Local energies for hard-core bosons on a graph of eight sites and 14 bonds

The bonds ⟨ij⟩ are 1–2, 1–3, 1–4, 2–4, 2–5, 3–5, 3–6, 3–7, 4–5, 4–6, 4–7, 4–8, 6–8, 7–8. N bosons, at most one to a site, have H = Σ [V nᵢnⱼ − t(bᵢ†bⱼ + bⱼ†bᵢ)]. Enclose the lowest eigenvalue E₀ for
  (a) N = 2; t = 3; V = 8
  (b) N = 2; t = 1 on 2–4, 4–8 and 2 elsewhere; V = −2 on 1–3, 3–5, 3–6, 3–7 and 3 elsewhere

Bounds are rounded outwards (lower ones down, upper ones up). Percentages come from the rounded numbers as printed.

(a) No off-diagonal element is positive, so by Perron–Frobenius some ground state is nonnegative and has every symmetry. Up to the site permutations (1 6 5 7)(2 8) and (1 5), the amplitudes (with their weights) are ψ₁ on 11000000 (4), ψ₂ on 10100000 (4), ψ₃ on 10010000 (4), ψ₄ on 10001000 (2), ψ₅ on 10000100 (4), ψ₆ on 10000001 (4), ψ₇ on 01100000 (2), ψ₈ on 01010000 (2), ψ₉ on 01000001 (1), ψ₁₀ on 00110000 (1). The weight w counts the configurations that share an amplitude. H is symmetric for the squared norm Σ wψ², and ⟨H⟩ = Σ wψ(Hψ)/Σ wψ². On the amplitudes, H acts as
  (Hψ)₁ = 8ψ₁ − 3ψ₃ − 3ψ₄ − 3ψ₇ − 3ψ₈
  (Hψ)₂ = 8ψ₂ − 3ψ₄ − 6ψ₅ − 3ψ₇ − 3ψ₁₀
  (Hψ)₃ = −3ψ₁ + 8ψ₃ − 3ψ₄ − 6ψ₅ − 3ψ₆ − 3ψ₈ − 3ψ₁₀
  (Hψ)₄ = −6ψ₁ − 6ψ₂ − 6ψ₃
  (Hψ)₅ = −6ψ₂ − 6ψ₃ − 6ψ₆
  (Hψ)₆ = −3ψ₃ − 6ψ₅ − 3ψ₇ − 3ψ₈ − 3ψ₉
  (Hψ)₇ = −6ψ₁ − 6ψ₂ − 6ψ₆ − 3ψ₁₀
  (Hψ)₈ = −6ψ₁ − 6ψ₃ − 6ψ₆ + 8ψ₈ − 3ψ₉
  (Hψ)₉ = −12ψ₆ − 6ψ₈
  (Hψ)₁₀ = −12ψ₂ − 12ψ₃ − 6ψ₇
The row sums are −4, −7, −13, −18, −18, −18, −21, −13, −18, −30, so E₀ ≥ −30 (Gershgorin).

For any positive ψ, the lowest level is a weighted average of the entry-by-entry ratios Hψ/ψ, as the overlap of ψ with that nonnegative ground state shows. So the least ratio is a lower bound (Barta), while ⟨H⟩ is an upper bound. ψ = (2, 3, 3, 3, 4, 4, 4, 3, 4, 6) gives Hψ = (−23, −39, −54, −48, −60, −66, −72, −42, −66, −96), with ratios −11.5, −13, −18, −16, −15, −16.5, −18, −14, −16.5, −16. The least gives E₀ ≥ −18, and ⟨H⟩ = (−184 − 468 − 648 − 288 − 960 − 1056 − 576 − 252 − 264 − 576)/(16 + 36 + 36 + 18 + 64 + 64 + 32 + 18 + 16 + 36) = −659/42 ≤ −15.6904.

ψ = (6, 9, 10, 10, 12, 13, 14, 9, 13, 19) gives Hψ = (−81, −129, −163, −150, −192, −210, −225, −141, −210, −312), with ratios of about −13.5, −14.33, −16.3, −15, −16, −16.15, −16.07, −15.67, −16.15, −16.42. The least gives E₀ ≥ −312/19 ≥ −16.4211, and ⟨H⟩ = (−1944 − 4644 − 6520 − 3000 − 9216 − 10920 − 6300 − 2538 − 2730 − 5928)/(144 + 324 + 400 + 200 + 576 + 676 + 392 + 162 + 169 + 361) ≤ −15.7873.

Hence −16.4211 ≤ E₀ ≤ −15.7873, a gap of 4.0% of the trial energy's depth below the best unsymmetrized configuration (at 0). Numerically (uncertified) E₀ ≈ −15.8182, so the lower bound has 95% of the slack.

(b) Now
  (Hψ)₁ = 3ψ₁ − ψ₃ − 2ψ₄ − 2ψ₇ − 2ψ₈
  (Hψ)₂ = −2ψ₂ − 2ψ₄ − 4ψ₅ − 2ψ₇ − 2ψ₁₀
  (Hψ)₃ = −ψ₁ + 3ψ₃ − 2ψ₄ − 4ψ₅ − ψ₆ − 2ψ₈ − 2ψ₁₀
  (Hψ)₄ = −4ψ₁ − 4ψ₂ − 4ψ₃
  (Hψ)₅ = −4ψ₂ − 4ψ₃ − 4ψ₆
  (Hψ)₆ = −ψ₃ − 4ψ₅ − 2ψ₇ − 2ψ₈ − 2ψ₉
  (Hψ)₇ = −4ψ₁ − 4ψ₂ − 4ψ₆ − ψ₁₀
  (Hψ)₈ = −4ψ₁ − 4ψ₃ − 4ψ₆ + 3ψ₈ − ψ₉
  (Hψ)₉ = −8ψ₆ − 2ψ₈
  (Hψ)₁₀ = −8ψ₂ − 8ψ₃ − 2ψ₇
The row sums are −4, −12, −9, −12, −12, −11, −13, −10, −10, −18, so E₀ ≥ −18.

ψ = (2, 4, 3, 3, 4, 4, 4, 3, 4, 6) gives Hψ = (−17, −50, −37, −36, −44, −41, −46, −31, −38, −64), with ratios of about −8.5, −12.5, −12.33, −12, −11, −10.25, −11.5, −10.33, −9.5, −10.67. The least gives E₀ ≥ −25/2 = −12.5, and ⟨H⟩ = (−136 − 800 − 444 − 216 − 704 − 656 − 368 − 186 − 152 − 384)/(16 + 64 + 36 + 18 + 64 + 64 + 32 + 18 + 16 + 36) = −289/26 ≤ −11.1153.

ψ = (3, 8, 6, 6, 7, 6, 7, 5, 5, 11) gives Hψ = (−33, −92, −63, −68, −80, −68, −79, −50, −58, −126), with ratios of about −11, −11.5, −10.5, −11.33, −11.43, −11.33, −11.29, −10, −11.6, −11.45. The least gives E₀ ≥ −58/5 = −11.6, and ⟨H⟩ = (−396 − 2944 − 1512 − 816 − 2240 − 1632 − 1106 − 500 − 290 − 1386)/(36 + 256 + 144 + 72 + 196 + 144 + 98 + 50 + 25 + 121) = −6411/571 ≤ −11.2276.

Hence −11.6 ≤ E₀ ≤ −11.2276, a gap of 4.0% of the trial energy's depth below the best unsymmetrized configuration (at −2). Numerically E₀ ≈ −11.2431, so the lower bound has 96% of the slack.